Temple–Kato bounds from the top down for a quadratic-plus-quartic potential in two dimensions

(a) A particle in two dimensions has H = −∇² + V with V = r⁴/2 + r²/2 (ħ²/2m = 1). E₀ < E₁ < … are its levels with angular momentum ℓ = 1. Starting from a crude lower bound on E₂, enclose E₁ and then E₀.
(b) As in (a), with V = r⁴/2 + 4r².

Bounds are rounded outwards (lower ones down, upper ones up), and energy variances are rounded up. Gaps and percentages come from the rounded numbers as printed.

(a) Writing ψ = re^(iθ)f(r) makes f a radial function in 4 dimensions, with ∇²f = f″ + 3f′/r and weight r³.

The harmonic potential V₀ = 4r² has levels eₙ = 2(4n + 4). Since
  V − V₀ + 49/8 = r⁴/2 − 7r²/2 + 49/8 = (1/2)(r² − 7/2)² ≥ 0
min–max gives E₂ ≥ 24 − 49/8 = 143/8.

Write η for a state's mean energy and σ² for its variance. For χ = (r² − 7/6)φ with φ = e^(−r²), (H − 12)χ = (r⁶/2 − 49r⁴/12 + 97r²/12 − 10/3)φ. Averaging over the normalized φ², ⟨rⁿ⁺²⟩/⟨rⁿ⟩ = (n + 4)/4, so ⟨r²⟩ = 1, ⟨r⁴⟩ = 3/2, ⟨r⁶⟩ = 3, ⟨r⁸⟩ = 15/2, ⟨r¹⁰⟩ = 45/2 and ⟨r¹²⟩ = 315/4. Then
  ‖χ‖² = ⟨r⁴ − 7r²/3 + 49/36⟩ = 3/2 − 7/3 + 49/36 = 19/36
  (χ, (H − 12)χ) = ⟨r⁸/2 − 14r⁶/3 + 925r⁴/72 − 919r²/72 + 35/9⟩ = 15/4 − 14 + 925/48 − 919/72 + 35/9 = 7/48
  ‖(H − 12)χ‖² = ⟨r¹²/4 − 49r¹⁰/12 + 3565r⁸/144 − 4993r⁶/72 + 1481r⁴/16 − 485r²/9 + 100/9⟩ = 315/16 − 735/8 + 17825/96 − 4993/24 + 4443/32 − 485/9 + 100/9 = 109/72
so η₁ = 12 + (7/48)/(19/36) = 933/76 and σ₁² = (109/72)/(19/36) − (21/76)² < 2.8. As (H − E₁)(H − 143/8) ≥ 0, E₁ ≥ 933/76 − 2.8/(143/8 − 933/76) > 11.7761.

Now E₁ ≥ 35/3 serves in Temple's inequality for the lowest level. For f = (1 + 2r²/5)φ with φ = e^(−r²), (H − 5)f = (r⁶/5 − 9r⁴/10 + 9r²/10 − 1/5)φ. With the same moments,
  ‖f‖² = ⟨4r⁴/25 + 4r²/5 + 1⟩ = 6/25 + 4/5 + 1 = 51/25
  (f, (H − 5)f) = ⟨2r⁸/25 − 4r⁶/25 − 27r⁴/50 + 41r²/50 − 1/5⟩ = 3/5 − 12/25 − 81/100 + 41/50 − 1/5 = −7/100
  ‖(H − 5)f‖² = ⟨r¹²/25 − 9r¹⁰/25 + 117r⁸/100 − 17r⁶/10 + 117r⁴/100 − 9r²/25 + 1/25⟩ = 63/20 − 81/10 + 351/40 − 51/10 + 351/200 − 9/25 + 1/25 = 4/25
so η = 5 + (−7/100)/(51/25) = 1013/204 and σ² = (4/25)/(51/25) − (7/204)² < 0.0773. Thus E₀ ≥ 1013/204 − 0.0773/(35/3 − 1013/204) > 4.9541.

Since E₀ ≤ 1013/204, also (H − 1013/204)(H − E₁) ≥ 0, and χ gives Kato's E₁ ≤ 933/76 + 2.8/(933/76 − 1013/204) < 12.6594.

So 4.9541 ≤ E₀ ≤ 4.9657, a gap of 0.23% of the height above the bottom of the well. Numerically (uncertified) E₀ ≈ 4.96168. On the same scale the lower bound misses it by 0.15%, and the upper by 0.081%. The interval 11.7761 ≤ E₁ ≤ 12.6594, around the numerical 12.02108, is 13% of the numerical spacing.

(b) The harmonic potential V₀ = 25r²/4 has levels eₙ = (5/2)(4n + 4). Since
  V − V₀ + 21/8 = r⁴/2 − 9r²/4 + 21/8 = (1/2)(r² − 9/4)² + 3/32 ≥ 0
min–max gives E₂ ≥ 30 − 21/8 = 219/8.

For χ = (r² − 4/5)φ with φ = e^(−5r²/4), (H − 18)χ = (r⁶/2 − 53r⁴/20 + 19r²/5 − 8/5)φ. Averaging over the normalized φ², ⟨rⁿ⁺²⟩/⟨rⁿ⟩ = (n + 4)/5, so ⟨r²⟩ = 4/5, ⟨r⁴⟩ = 24/25, ⟨r⁶⟩ = 192/125, ⟨r⁸⟩ = 384/125, ⟨r¹⁰⟩ = 4608/625 and ⟨r¹²⟩ = 64512/3125. Then
  ‖χ‖² = ⟨r⁴ − 8r²/5 + 16/25⟩ = 24/25 − 32/25 + 16/25 = 8/25
  (χ, (H − 18)χ) = ⟨r⁸/2 − 61r⁶/20 + 148r⁴/25 − 116r²/25 + 32/25⟩ = 192/125 − 2928/625 + 3552/625 − 464/125 + 32/25 = 64/625
  ‖(H − 18)χ‖² = ⟨r¹²/4 − 53r¹⁰/20 + 4329r⁸/400 − 1087r⁶/50 + 573r⁴/25 − 304r²/25 + 64/25⟩ = 16128/3125 − 61056/3125 + 103896/3125 − 104352/3125 + 13752/625 − 1216/125 + 64/25 = 976/3125
so η₁ = 18 + (64/625)/(8/25) = 458/25 and σ₁² = (976/3125)/(8/25) − (8/25)² = 546/625. As (H − E₁)(H − 219/8) ≥ 0, E₁ ≥ 458/25 − (546/625)/(219/8 − 458/25) = 165014/9055 > 18.2235.

Now E₁ ≥ 18 serves in Temple's inequality for the lowest level. For f = φ = e^(−7r²/6), (H − 28/3)f = (r⁴/2 − 13r²/9)φ. Averaging over the normalized φ², ⟨rⁿ⁺²⟩/⟨rⁿ⟩ = 3(n + 4)/14, so ⟨r²⟩ = 6/7, ⟨r⁴⟩ = 54/49, ⟨r⁶⟩ = 648/343 and ⟨r⁸⟩ = 9720/2401. Then
  (f, (H − 28/3)f) = ⟨r⁴/2 − 13r²/9⟩ = 27/49 − 26/21 = −101/147
  ‖(H − 28/3)f‖² = ⟨r⁸/4 − 13r⁶/9 + 169r⁴/81⟩ = 2430/2401 − 936/343 + 338/147 = 4196/7203
so η = 28/3 − 101/147 = 1271/147 and σ² = 4196/7203 − (101/147)² = 341/3087. Thus E₀ ≥ 1271/147 − (341/3087)/(18 − 1271/147) = 52886/6125 > 8.6344.

Since E₀ ≤ 1271/147, also (H − 1271/147)(H − E₁) ≥ 0, and χ gives Kato's E₁ ≤ 458/25 + (546/625)/(458/25 − 1271/147) < 18.4104.

So 8.6344 ≤ E₀ ≤ 8.6463, a gap of 0.14% of the height above the bottom of the well. Numerically (uncertified) E₀ ≈ 8.64013. On the same scale the lower bound misses it by 0.066%, and the upper by 0.071%. The interval 18.2235 ≤ E₁ ≤ 18.4104, around the numerical 18.32794, is 1.9% of the numerical spacing. Note that η₁ ≈ 18.32000 lies below E₁, so it is no upper bound.